Bounds from the relative motion of a pair: 5 bosons in a 3D trap at coupling 4

In the 3D continuum and in oscillator units, 5 bosons have H = Σ (pᵢ² + rᵢ²)/2 + Σ 4/rᵢⱼ, with ten pairs. Bound the lowest energy E.

Final and intermediate bounds are rounded outwards (lower ones down, upper ones up), with their coefficients rounded in the safe direction. Gaps come from the printed bounds.

1. Hall and Post's identity. Σ pᵢ² = ((Σ pᵢ)² + Σ (pᵢ − pⱼ)²)/5, and the same holds for positions. So H is the centre of mass, at 3/2, plus 2/5 of a sum over pairs of h = −∇² + r²/4 + 10/r.

2. The pair. If φu > 0 and Q = r(h − ε)(φu)/φ ≥ 0, then h ≥ ε at that angular momentum, by Barta's inequality. The polynomial u is the series solution of Q = 0, cut off and rounded down.
ε = 6.0, φ = exp(−0.12r²): Q = −ru″ − (2 − 0.48r²)u′ + (10 − 5.28r + 0.1924r³)u.
Then u = 1 + 5r gives Q ≥ 44.7r − 24r² + 0.192r³ + 0.962r⁴ ≥ r(r − 2.82)²(5.617 + 0.962r), term by term.
ε = 6.15, φ = exp(−0.16r²): Q = −ru″ − (2 − 0.64r²)u′ + (10 − 5.19r + 0.1476r³)u.
Then u = 1 + 5r + 7.4r² gives Q ≥ 0.41r + 51.2r² − 28.8r³ + 0.738r⁴ + 1.09r⁵ ≥ r²(r − 2.751)²(6.7351 + 1.09r), term by term.
ε = 6.33, φ = exp(−0.21r²): Q = −ru″ − (2 − 0.84r²)u′ + (10 − 5.07r + 0.0736r³)u.
Then u = 1 + 5r + 7.48r² + 4.47r³ gives Q ≥ 0.05r + 0.01r² + 19.41r³ − 11.04r⁴ + 0.5505r⁵ + 0.3289r⁶ ≥ r³(r − 2.834)²(2.4147 + 0.3289r), term by term.
ε = 6.405, φ = exp(−0.24r²): Q = −ru″ − (2 − 0.96r²)u′ + (10 − 4.965r + 0.0196r³)u.
Then u = 1 + 5r + 7.505r² + 4.585r³ + 1.150r⁴ gives Q ≥ 0.005r + 0.005r² + 0.016875r³ + 2.0382r⁴ − 1.1467r⁵ + 0.089866r⁶ + 0.02254r⁷ ≥ r⁴(r − 3.0)²(0.225 + 0.02254r), term by term.
The first polynomial gives E ≥ 3/2 + 4·6.0 = 25.5, and the last E ≥ 3/2 + 4·6.405 = 27.12.

3. A trial state. With all 5 in exp(−r²/2), the relative motion has the oscillator energy 6, half of it kinetic, and Σ⟨1/rᵢⱼ⟩ = 10·√(2/π) ≤ 7.9789.

4. The upper bound. Stretching only the relative coordinates by t gives ⟨H⟩ ≤ 3/2 + 3/t² + 3t² + 31.916/t. At t = 1.8, E ≤ 29.88.

Result: 27.12 ≤ E ≤ 29.88. Relative to the trial energy's rise above the free level, 29.88 − 15/2 = 22.38, the gaps are 19.6% (first polynomial) and 12.3% (last polynomial). The pair's numerical solution, which guided each ε, would raise 27.12 to 27.18 (uncertified).

Second case. 5 bosons have H = Σ (pᵢ² + rᵢ²)/2 + Σ 6/rᵢⱼ, with ten pairs.

1. Hall and Post's identity. Σ pᵢ² = ((Σ pᵢ)² + Σ (pᵢ − pⱼ)²)/5, and the same holds for positions. So H is the centre of mass, at 3/2, plus 2/5 of a sum over pairs of h = −∇² + r²/4 + 15/r.

2. The pair.
ε = 7.6, φ = exp(−0.1r²): Q = −ru″ − (2 − 0.4r²)u′ + (15 − 7r + 0.21r³)u.
Then u = 1 + 7.5r gives Q ≥ 105r − 49.5r² + 0.21r³ + 1.57r⁴ ≥ r(r − 3.20)²(10.25 + 1.57r), term by term.
ε = 7.92, φ = exp(−0.175r²): Q = −ru″ − (2 − 0.7r²)u′ + (15 − 6.87r + 0.1275r³)u.
Then u = 1 + 7.5r + 17.6r² + 18.1r³ gives Q ≥ 0.03r + 0.525r² + 175.3r³ − 85.39r⁴ + 2.244r⁵ + 2.307r⁶ ≥ r³(r − 3.204)²(17.027 + 2.307r), term by term.
ε = 8.04, φ = exp(−0.21r²): Q = −ru″ − (2 − 0.84r²)u′ + (15 − 6.78r + 0.0736r³)u.
Then u = 1 + 7.5r + 17.6r² + 18.2r³ + 9.16r⁴ gives Q ≥ 0.12r + 1.05r² + 0.1136r³ + 60.42r⁴ − 30.04r⁵ + 1.339r⁶ + 0.6741r⁷ ≥ r⁴(r − 3.25)²(5.720 + 0.6741r), term by term.
ε = 8.112, φ = exp(−0.245r²): Q = −ru″ − (2 − 0.98r²)u′ + (15 − 6.642r + 0.0099r³)u.
Then u = 1 + 7.5r + 17.64r² + 18.51r³ + 9.753r⁴ + 2.594r⁵ + 0.2984r⁶ gives Q ≥ 0.018r + 0.015r² + 0.00942r³ + 0.02523r⁴ + 0.00417r⁵ + 0.14050r⁶ − 0.13083r⁷ + 0.025680r⁸ + 0.0029541r⁹ ≥ r⁶(r − 1.92)²(0.03702 + 0.0029541r), term by term.
The first polynomial gives E ≥ 3/2 + 4·7.6 = 31.9, and the last E ≥ 3/2 + 4·8.112 ≥ 33.94.

3. A trial state. As in the last case.

4. The upper bound. Stretching only the relative coordinates by t gives ⟨H⟩ ≤ 3/2 + 3/t² + 3t² + 47.874/t. At t = 2.04, E ≤ 38.18.

Result: 33.94 ≤ E ≤ 38.18. Relative to the trial energy's rise above the free level, 38.18 − 15/2 = 30.68, the gaps are 20.5% (first polynomial) and 13.8% (last polynomial). The pair's numerical solution would raise 33.94 to 34.01 (uncertified).

Third case. 5 bosons have H = Σ (pᵢ² + rᵢ²)/2 + Σ 10/rᵢⱼ, with ten pairs.

1. Hall and Post's identity. Σ pᵢ² = ((Σ pᵢ)² + Σ (pᵢ − pⱼ)²)/5, and the same holds for positions. So H is the centre of mass, at 3/2, plus 2/5 of a sum over pairs of h = −∇² + r²/4 + 25/r.

2. The pair.
ε = 10.3, φ = exp(−0.05r²): Q = −ru″ − (2 − 0.2r²)u′ + (25 − 10r + 0.24r³)u.
Then u = 1 + 12r gives Q ≥ 1 + 290r − 118r² + 0.24r³ + 2.88r⁴ ≥ r(r − 3.67)²(21.37 + 2.88r), term by term.
ε = 10.6, φ = exp(−0.115r²): Q = −ru″ − (2 − 0.46r²)u′ + (25 − 9.91r + 0.1971r³)u.
Then u = 1 + 12.5r + 50.4r² gives Q ≥ 0.19r + 1141r² − 452.9r³ + 2.463r⁴ + 9.933r⁵ ≥ r²(r − 3.817)²(78.291 + 9.933r), term by term.
ε = 10.82, φ = exp(−0.165r²): Q = −ru″ − (2 − 0.66r²)u′ + (25 − 9.83r + 0.1411r³)u.
Then u = 1 + 12.5r + 50.4r² + 95.4r³ + 97.8r⁴ gives Q ≥ 0.27r + 0.575r² + 0.2371r³ + 1697r⁴ − 696.1r⁵ + 13.46r⁶ + 13.79r⁷ ≥ r⁴(r − 3.790)²(117.98 + 13.79r), term by term.
ε = 10.98, φ = exp(−0.215r²): Q = −ru″ − (2 − 0.86r²)u′ + (25 − 9.69r + 0.0651r³)u.
Then u = 1 + 12.5r + 50.4r² + 95.8r³ + 99.6r⁴ + 60.3r⁵ + 21.1r⁶ gives Q ≥ 0.41r + 0.025r² + 1.377r³ + 0.6757r⁴ + 2.081r⁵ + 208.7r⁶ − 89.10r⁷ + 3.925r⁸ + 1.373r⁹ ≥ r⁶(r − 3.80)²(14.35 + 1.373r), term by term.
The first polynomial gives E ≥ 3/2 + 4·10.3 = 42.7, and the last E ≥ 3/2 + 4·10.98 = 45.42.

3. A trial state. As in the last case.

4. The upper bound. Stretching only the relative coordinates by t gives ⟨H⟩ ≤ 3/2 + 3/t² + 3t² + 79.789/t. At t = 2.4, E ≤ 52.55.

Result: 45.42 ≤ E ≤ 52.55. Relative to the trial energy's rise above the free level, 52.55 − 15/2 = 45.05, the gaps are 21.9% (first polynomial) and 15.8% (last polynomial). The pair's numerical solution would raise 45.42 to 45.74 (uncertified).